Two-sided bounds for a Dirac particle in the sech well

In the continuum in three dimensions (ħ = c = 1, unit mass), the radial Dirac equations are G′ + κG/r = (1 + E − V)F and F′ − κF/r = (1 − E + V)G, with V = −2.2 sech(0.4r). Bound the lowest level above −1 for κ = −1 (1s1/2), κ = −2 (2p3/2) and κ = 1 (2p1/2). Errors are relative to the binding energy 1 − E.

Bounds are rounded outwards (lower ones down, upper ones up). Errors come from the printed numbers.

Eliminating F shows that Q = ∫[(G′ + κG/r)²/(1 + E − V) + (1 − E + V)G²] dr vanishes on an eigenfunction. Its denominator is positive for E > −1, as V ≤ 0. Completing the square with any guess y(r) for −F/G gives Q ≥ ∫(1 + y²)(L − E)G² dr, where L = V + (1 − y² + y′ − 2κy/r)/(1 + y²). So E ≥ inf L. Since Q falls as E rises, any G with Q < 0 at a trial energy under 1 puts a level below it (Talman's minimax). Averages are taken in G². From a simple start, and with coefficients from convex optimization, each step adds the term that does best and can be rounded and proved in interval arithmetic, with near ties going to the shorter formula. A few of the others, picked by rank, are compared with it, using unrounded and uncertified optima. The tables give L at a few radii, the lower bound's error, and the time to round and prove it. Errors are measured from the middle of a validated node count's interval.

Take κ = −1 (1s1/2).
1. With y = 0.3, L = V + (0.91 + 0.6/r)/1.09 ≥ −0.68, tightest at r ≈ 1.2.
2. Adding r/√(25 + r²) removes 92% of the error. That gain would be 94% as large with e^(−0.2r) and 32% with r e^(−0.5r). The constant drops out. With y = 1.3r/√(25 + r²), y′ + 2y/r = 1.3(75 + 2r²)/(25 + r²)^(3/2) and L ≥ −0.466, tightest at r ≈ 1.7.
3. Adding r/√(4 + r²) removes 65% of the error. That gain would be 89% as large with r/(4 + r²) and 2.6% with r/(0.04 + r²). With y = 1.55r/√(25 + r²) − 0.122r/√(4 + r²), y′ + 2y/r = 1.55(75 + 2r²)/(25 + r²)^(3/2) − 0.244(6 + r²)/(4 + r²)^(3/2) and L ≥ −0.4539, tightest at r ≈ 1.9.
4. Adding r/(4 + r²) removes 76% of the error. That gain would be 71% as large with r/√(1 + r²) and 41% with e^(−0.2r). With y = 2.4r/√(25 + r²) − 0.814r/√(4 + r²) + 0.718r/(4 + r²), y′ + 2y/r = 2.4(75 + 2r²)/(25 + r²)^(3/2) − 1.628(6 + r²)/(4 + r²)^(3/2) + 0.718(12 + r²)/(4 + r²)² and L ≥ −0.449, tightest at r ≈ 1.1 and 2.5.
A node count gives −0.447483 < E < −0.447482.
step | L(0.3) | L(0.87) | L(1.5) | L(2.4) | L(4) | error | time
1 | 0.49 | −0.61 | −0.65 | −0.41 | 0.12 | 16% | 20 ms
2 | −0.423 | −0.443 | −0.463 | −0.449 | −0.329 | 1.3% | 70 ms
3 | −0.4519 | −0.4485 | −0.4514 | −0.4497 | −0.3740 | 0.44% | 0.1 s
4 | −0.4440 | −0.4487 | −0.4481 | −0.4489 | −0.4229 | 0.10% | 0.3 s
G = r e^(−0.92r) has ⟨V⟩ ≈ −1.77607 and ⟨0.92²/(0.593 − V)⟩ ≈ 0.36793, whose sum is below −1.407, so E ≤ −0.407 (2.8%). G = r e^(−1.73√(r² + 6.25)) has ⟨V⟩ ≈ −1.8191223 and ⟨(1.73r/√(6.25 + r²))²/(0.55269 − V)⟩ ≈ 0.3718020, whose sum is below −1.44731, so E ≤ −0.44731 (0.012%). The Schrödinger equation gives about −0.4264, rest mass included, which these bounds exclude even without the node count.

Take κ = −2 (2p3/2).
1. With y = 0.4, L = V + (0.84 + 1.6/r)/1.16 ≥ −0.25, tightest at r ≈ 1.8.
2. Adding r/(100 + r²) removes 99% of the error. That gain would be 87% as large with r e^(−0.1r). The constant drops out. With y = 23r/(100 + r²), y′ + 4y/r = 23(500 + 3r²)/(100 + r²)² and L ≥ −0.0618, tightest at r ≈ 2.2.
3. Adding r/√(25 + r²) removes 97% of the error. That gain would be 91% as large with r/(25 + r²). With y = 28r/(100 + r²) − 0.25917r/√(25 + r²), y′ + 4y/r = 28(500 + 3r²)/(100 + r²)² − 0.25917(125 + 4r²)/(25 + r²)^(3/2) and L ≥ −0.059178, tightest at r ≈ 2.5.
A node count gives −0.0591058 < E < −0.0591057.
step | L(0.7) | L(1.4) | L(2.1) | L(3) | L(5) | error | time
1 | 0.58 | −0.19 | −0.22 | −0.03 | 0.42 | 18% | 20 ms
2 | −0.0530 | −0.0587 | −0.0617 | −0.0589 | −0.0432 | 0.25% | 70 ms
3 | −0.059115 | −0.059082 | −0.059151 | −0.059137 | −0.058536 | 0.0068% | 0.2 s
G = r² e^(−1.1r) has ⟨V⟩ ≈ −1.53327 and ⟨1.1²/(0.966 − V)⟩ ≈ 0.49814, whose sum is below −1.034, so E ≤ −0.034 (2.4%). G = r² e^(−1.62√(r² + 4)) has ⟨V⟩ ≈ −1.5994213 and ⟨(1.62r/√(4 + r²))²/(0.94114 − V)⟩ ≈ 0.5405504, whose sum is below −1.05886, so E ≤ −0.05886 (0.023%).

Take κ = 1 (2p1/2).
1. With y = −1.03/r + 0.3, y′ − 2y/r = 3.09/r² − 0.6/r and L ≥ −0.3, tightest at r ≈ 0 and 1.8.
2. Adding r/√(25 + r²) removes 96% of the error. That gain would be 99.6% as large with e^(−0.2r). With y = −0.93/r − 0.084 + 1.09r/√(25 + r²), y′ − 2y/r = 2.79/r² + 0.168/r − 1.09(25 + 2r²)/(25 + r²)^(3/2) and L ≥ −0.1484, tightest at r ≈ 1.0 and 2.5.
3. Adding r/(1 + r²) removes 65% of the error. That gain would be 75% as large with r e^(−2r). With y = −0.88/r − 0.37 + 1.438r/√(25 + r²) + 0.3315r/(1 + r²), y′ − 2y/r = 2.64/r² + 0.74/r − 1.438(25 + 2r²)/(25 + r²)^(3/2) − 0.3315(1 + 3r²)/(1 + r²)² and L ≥ −0.1441, tightest at r ≈ 1.4 and 2.8.
A node count gives −0.141819 < E < −0.141818.
step | L(0.4) | L(1.1) | L(1.9) | L(2.8) | L(4) | error | time
1 | 0.04 | −0.15 | −0.29 | −0.13 | 0.19 | 14% | 80 ms
2 | −0.0998 | −0.1475 | −0.1449 | −0.1464 | −0.1059 | 0.58% | 0.2 s
3 | −0.1327 | −0.1424 | −0.1428 | −0.1441 | −0.1293 | 0.20% | 0.3 s
G = r² e^(−1.1r) has ⟨V⟩ ≈ −1.53327 and ⟨(3/r − 1.1)²/(0.885 − V)⟩ ≈ 0.41789, whose sum is below −1.115, so E ≤ −0.115 (2.3%). G = r² e^(−1.62√(r² + 4)) has ⟨V⟩ ≈ −1.5994213 and ⟨(3/r − 1.62r/√(4 + r²))²/(0.85845 − V)⟩ ≈ 0.4578621, whose sum is below −1.14155, so E ≤ −0.14155 (0.024%).

Without the node counts, the best bounds above put E(−2) − E(−1) between 0.3881 and 0.3902, and E(1) − E(−2) between −0.0853 and −0.0823, which fixes the sign of this spin–orbit splitting.